One proton and two neutrons in the 0h11/2 shell with pairing and a hexadecapole force: bounds on the lowest I = 9/2, T = 1/2 level

One proton and two neutrons occupy one j = 11/2 orbit, a finite basis of 24 states. In MeV,
H = −3 n₀ − 0.72 n₁ − 0.27 n₂ + 0.18 n₃ + 0.43 n₄ + 0.39 n₅ + 0.09 n₆ − 0.28 n₇ − 0.4 n₈ − 0.06 n₉ + 0.48 n₁₀ − 0.18 n₁₁,
where n_J counts the pairs of angular momentum J = 0, …, 11 (isospin 1 for even J, 0 for odd). The pair energies are those of a hexadecapole–hexadecapole attraction, rounded, with a further 2 MeV of attraction for J = 0. Bound E, the lowest of the three levels with total spin I = 9/2 and isospin T = 1/2.

Bounds are rounded outwards (lower ones down, upper ones up), and the certificate's collected terms down. Gaps and percentages come from the printed numbers.

⟨H⟩ depends only on the mean n_J ≥ 0, so minimizing it under any conditions that every state obeys bounds E from below. There are 3·2/2 = 3 pairs, so E ≥ 3·(−3) = −9. Written as a sum over pairs, T² fixes Y = n₀ + n₂ + n₄ + n₆ + n₈ + n₁₀ at T(T + 1)/2 + 3·3·1/8 = 3/2. Likewise I² fixes X = 2 n₁ + 6 n₂ + 12 n₃ + 20 n₄ + 30 n₅ + 42 n₆ + 56 n₇ + 72 n₈ + 90 n₉ + 110 n₁₀ + 132 n₁₁ at I(I + 1) + 3·1·j(j + 1) = 99/4 + 429/4 = 132. These sum rules give −5.05, at n₀ = 3/2, n₁ = 33/65 and n₁₁ ≈ 0.992.

The square of the rank-k multipole operator (k = 2, …, 11) can't be negative. Recoupled into pairs, it is G_k = 3 + 2 Σ R_k(J) n_J ≥ 0, with R_k(J) = −12(−1)^J{11/2 11/2 J; 11/2 11/2 k} (a 6j symbol). The isovector one (k ≥ 1) is G′_k = 9 + 2 (Σ_(J even) − 3 Σ_(J odd)) R_k(J) n_J ≥ 0. The SO(5) quasi-spin Casimir gives n₀ = [(3 − v)(27 − v)/4 + t(t + 1) − 3/4]/12 at seniority v and reduced isospin t. State counting allows (v, t) = (3, 1/2), so n₀ = 0.

Of these 22 inequalities the minimum violates four. Each step imposes the violated one that raises the bound most. Bounds come from the unrounded minima.
1. Imposing n₀ ≤ 0 gives E ≥ −1.60, at n₁ = 87/65, n₈ = 3/2 and n₁₁ ≈ 0.1615. In its place, G₅ (which was −0.44) would give −4.92, G₇ (which was −0.21) would give −4.99 and G₃ (which was −0.13) would give −5.03.
2. G′₂ = 9 + (10010 n₀ − 27510 n₁ + 7562 n₂ − 15990 n₃ + 2690 n₄ + 210 n₅ − 2590 n₆ + 13314 n₇ − 5110 n₈ + 12090 n₉ − 550 n₁₀ − 18150 n₁₁)/5005 is −0.474 there. Imposing G′₂ ≥ 0 gives E ≥ −1.58, at n₁ ≈ 1.30, n₇ ≈ 0.0642, n₈ = 3/2 and n₁₁ ≈ 0.135.
Now all 22 hold. For a certificate, subtract the conditions with rounded multipliers, collect terms, and give all 3 pairs the lowest coefficient:
H ≥ H − 2.42 (−n₀) − 0.0292 G′₂ + 0.0721 (Y − 3/2) − 0.00373 (X − 132)
≥ 0.121 − 0.567 n₀ − 0.567 n₁ − 0.265 n₂ + 0.228 n₃ + 0.411 n₄ + 0.276 n₅ + 0.020 n₆ − 0.567 n₇ − 0.567 n₈ − 0.467 n₉ + 0.145 n₁₀ − 0.567 n₁₁
≥ 0.121 − 3·0.567 ≥ −1.58.
Leaving out one group at a time, the linear program falls to −4.87 without seniority and to −1.60 without the G′_k, and can spare the even-rank G_k or the odd-rank G_k.

Trial states in this sector bound E from above. One of greatest G₂, with n_J ≈ 0, 0.45, 0.33, 0.90, 0.15, 0.15, 0.01, 0.01, 0.003, 0.0001, 1.00, 0, gives E ≤ 0.35. The best I = 9/2, T = 1/2 vector in 41 determinants (20 ms), with n_J ≈ 0, 0.87, 0.01, 0.09, 0.01, 0.12, 0.39, 0.33, 1.01, 0.10, 0.09, 0, gives E ≤ −0.98. The best vector's excess of 0.60 MeV over −1.58 comes from the certificate's terms (multiplier times value in the unrounded state), led by 0.587·0.388 for n₆ (38%), 0.0292·3.83 for G′₂ (19%), 0.843·0.120 for n₅ (17%), 0.795·0.0930 for n₃ (12%) and 0.712·0.0884 for n₁₀ (10%).

For O of the form a†a†a† (T1) or a†a†a (T2), the three-body terms of O†O + OO† ≥ 0 cancel, which leaves 61 matrix conditions on the n_J, of size ≤ 12. Step 2 violates eleven, above all T2 at rank 7/2 and isospin 1/2. That one implies 12 n₀ − 38 n₁ + 87 n₂ + 33 n₃ + 33 n₄ + 25 n₅ + 56 n₆ + 123 n₇ + 6 n₈ + 77 n₉ + 34 n₁₀ + 4 n₁₁ ≥ 0, where step 2 has −32, and this cut alone gives −1.54. With all 61, a minimum (uncertified) has n_J ≈ 0, 1.16, 0.00, 0.00, 0.00, 0.00, 0.00, 0.30, 1.50, 0.00, 0.00, 0.04.
conditions | E ≥ | gap | time
sum rules | −5.05 | 117% | <1 ms
linear program | −1.58 | 17% | 2 ms
+ T1 | −1.58 | 17% | 30 ms
+ T2 | −1.53 | 16% | 90 ms
Gaps to the upper bound are shares of the 3.48 MeV spread of the pair energies. So −1.53 ≤ E ≤ −0.98 MeV, with the lower bound from the T2 row, whose own certificate isn't printed.

Adding ⟨H⟩ ≤ −0.98 and extremizing each n_J encloses its mean in the true lowest state.
J | linear program | + T1, T2
0 | 0.00 to 0.00 | 0.00 to 0.00
1 | 0.14 to 1.50 | 0.14 to 1.34
2 | 0.00 to 1.50 | 0.00 to 1.50
3 | 0.00 to 0.72 | 0.00 to 0.70
4 | 0.00 to 0.59 | 0.00 to 0.56
5 | 0.00 to 0.62 | 0.00 to 0.59
6 | 0.00 to 1.00 | 0.00 to 0.96
7 | 0.00 to 1.36 | 0.00 to 1.36
8 | 0.00 to 1.50 | 0.00 to 1.50
9 | 0.00 to 0.89 | 0.00 to 0.83
10 | 0.00 to 0.70 | 0.00 to 0.57
11 | 0.00 to 0.93 | 0.00 to 0.93
An average state of this isospin has n₁ = 3/52, so the lowest one has at least 2.4 times as many J = 1 pairs.